Local energies of the spin-½ Ising chain of linked triangles with a field along x

Each cell n ∈ ℤ has spins aₙ, bₙ and cₙ of length ½ (ħ = 1), and

H = Σₙ [−aᶻₙbᶻₙ − bᶻₙcᶻₙ − aᶻₙcᶻₙ + 0.5 cᶻₙaᶻₙ₊₁ − aˣₙ − bˣₙ − cˣₙ].

Bound the ground-state energy per cell, e, by Barta's inequality with Jastrow functions.

Bounds are rounded outwards (lower ones down, upper ones and ⟨H⟩ up), but a fraction's decimal after ≈ is rounded to the nearest. Gaps come from the printed bounds.

No off-diagonal element in the z basis is positive. The ground state is then nonnegative, so for any ψ > 0, e is an average of the local energy Hψ/ψ per cell over configurations, and at least its minimum. A pattern lists the sites in the order a₁, b₁, c₁, a₂, … and repeats.

For ψ = 1 the local energy is −2.125 on ↑↑↑, −1.375 on ↑↑↓, −1.125 on ↑↓↑, −1.75 on ↑↑↑↑↑↓, −1.875 on ↑↑↑↓↑↓ and −2.375 on ↑↑↑↓↓↓, and a search of all patterns finds nothing lower than −2.375.

For ψ = Πₙ u^(2 (aᶻₙbᶻₙ + bᶻₙcᶻₙ)) v^(2 cᶻₙaᶻₙ₊₁), lowering aᶻₙ multiplies ψ by u^(−2bᶻₙ) v^(−2cᶻₙ₋₁); lowering bᶻₙ, by u^(−2aᶻₙ − 2cᶻₙ); lowering cᶻₙ, by u^(−2bᶻₙ) v^(−2aᶻₙ₊₁) (with the values before the move).

pattern | local energy | at u = 5/4, v = 6/7
↑↑↑ | −0.625 − 0.5u⁻² − u⁻¹v⁻¹ | −1.8783
↑↑↓ | −0.375 − 0.5(u⁻¹v + uv) | −1.2536
↑↓↑ | 0.375 − uv⁻¹ − 0.5u² | −1.8646
↑↑↑↑↑↓ | −0.5 − 0.25(u⁻² + u⁻¹v + uv) − 0.5u⁻¹v⁻¹ | −1.5660
↑↑↑↑↓↑ | −0.125 − 0.25(u⁻² + u²) − 0.5(u⁻¹v⁻¹ + uv⁻¹) | −1.8715
↑↑↑↓↓↓ | −0.875 − 0.5u⁻² − u⁻¹v | −1.8807

Each piece of the local energy depends on at most three consecutive spins, so a configuration is a path through overlapping words, and the lowest is a cycle. The table shows a few, including the lowest from a search of them all, the pattern ↑↑↑↓↓↓, so e ≥ −2633/1400 ≈ −1.8807.

For ψ = Πₙ u^(2 (aᶻₙbᶻₙ + bᶻₙcᶻₙ)) v^(2 aᶻₙcᶻₙ) w^(2 (bᶻₙaᶻₙ₊₁ + cᶻₙbᶻₙ₊₁)) t^(2 cᶻₙaᶻₙ₊₁), lowering aᶻₙ multiplies ψ by u^(−2bᶻₙ) v^(−2cᶻₙ) w^(−2bᶻₙ₋₁) t^(−2cᶻₙ₋₁); lowering bᶻₙ, by u^(−2aᶻₙ − 2cᶻₙ) w^(−2cᶻₙ₋₁ − 2aᶻₙ₊₁); lowering cᶻₙ, by u^(−2bᶻₙ) v^(−2aᶻₙ) w^(−2bᶻₙ₊₁) t^(−2aᶻₙ₊₁).

pattern | local energy | at u = 9/7, v = 25/19, w = 24/25, t = 8/9
↑↑↑ | −0.625 − 0.5u⁻²w⁻² − u⁻¹v⁻¹w⁻¹t⁻¹ | −1.6459
↑↑↓ | −0.375 − 0.5(u⁻¹vw⁻¹t + uvwt) | −1.5706
↑↓↑ | 0.375 − uv⁻¹wt⁻¹ − 0.5u²w² | −1.4420
↑↑↑↑↑↓ | −0.25 − 0.25(u⁻² + u⁻¹v⁻¹w⁻¹t⁻¹ + u⁻¹v⁻¹w⁻¹t + u⁻¹vw⁻¹t⁻¹ + w⁻² + uvwt) | −1.6432
↑↑↑↓↓↓ | −0.875 − 0.5u⁻²w² − u⁻¹v⁻¹wt | −1.6582
↑↑↓↓↓↑ | −0.125 − 0.5(u⁻¹vwt⁻¹ + uvw⁻¹t⁻¹) | −1.6689
↑↓↑↓↑↓ | 0.125 − uv⁻¹w⁻¹t − 0.5u²w⁻² | −1.67661

With words of five spins, the search finds no cycle below the pattern ↑↓↑↓↑↓, so e ≥ −1.6767.

A matrix-product state of bond dimension 16 gives e ≤ −1.62559. Each row below optimizes one factor for every product of z components of its type and of even degree. Distances count places in the order above. The factors printed above were simplified, so a row of the same type can do better. A gap is the distance to −1.62559 as a fraction of |e| ≈ 1.62559.

products | factors | e ≥ | gap | some lowest patterns | ⟨H⟩ in ψ | time
pairs, distance ≤ 1 | 3 | −1.876 | 15% | ↑↑↑, ↓↑↓, ↑↑↑↓↓↓ | −1.581 | 0.01 s
pairs, distance ≤ 2 | 6 | −1.665 | 2.4% | ↑↑↑↓↓↓, ↑↑↓↓↓↑, ↑↓↑↓↑↓ | −1.6245 | 0.03 s
pairs, distance ≤ 3 | 9 | −1.645 | 1.2% | ↑↑↑, ↑↑↑↓↑↓, ↑↑↑↓↓↓ | −1.62517 | 0.03 s
pairs, distance ≤ 4 | 12 | −1.642 | 1.0% | ↑↑↑, ↑↑↑↓↑↓, ↑↑↑↓↓↓ | −1.62530 | 0.07 s
pairs, distance ≤ 5 | 15 | −1.639 | 0.82% | ↑↑↑, ↑↓↓, ↓↓↑ | −1.62520 | 0.2 s
pairs, distance ≤ 6 | 18 | −1.637 | 0.70% | ↑↑↑↓↑↓, ↑↑↑↑↑↑↓↑↓, ↑↑↓↓↑↑↓↓↑↑↓↓ | not computed | 0.6 s
degree ≤ 4, distance ≤ 3 | 12 | −1.639 | 0.82% | ↑↓↑, ↑↑↑↓↑↓, ↑↑↑↓↓↓ | −1.62542 | 0.04 s
degree ≤ 4, distance ≤ 4 | 24 | −1.6324 | 0.42% | ↓↓↓, ↑↑↑↑↑↓, ↑↑↑↓↑↑ | −1.62552 | 0.2 s

So local energies and that state give −1.6324 ≤ e ≤ −1.62559. The lower bound comes from the optimized factors of the row “degree ≤ 4, distance ≤ 4”, by a separate certificate that is not printed. For comparison, locally translation-invariant density matrices on seven spins give e ≥ −1.62620 (0.3 s), a gap of 0.00061, which is 11 times narrower than the 0.00681 of local energies. Altogether, with those density matrices, −1.62620 ≤ e ≤ −1.62559.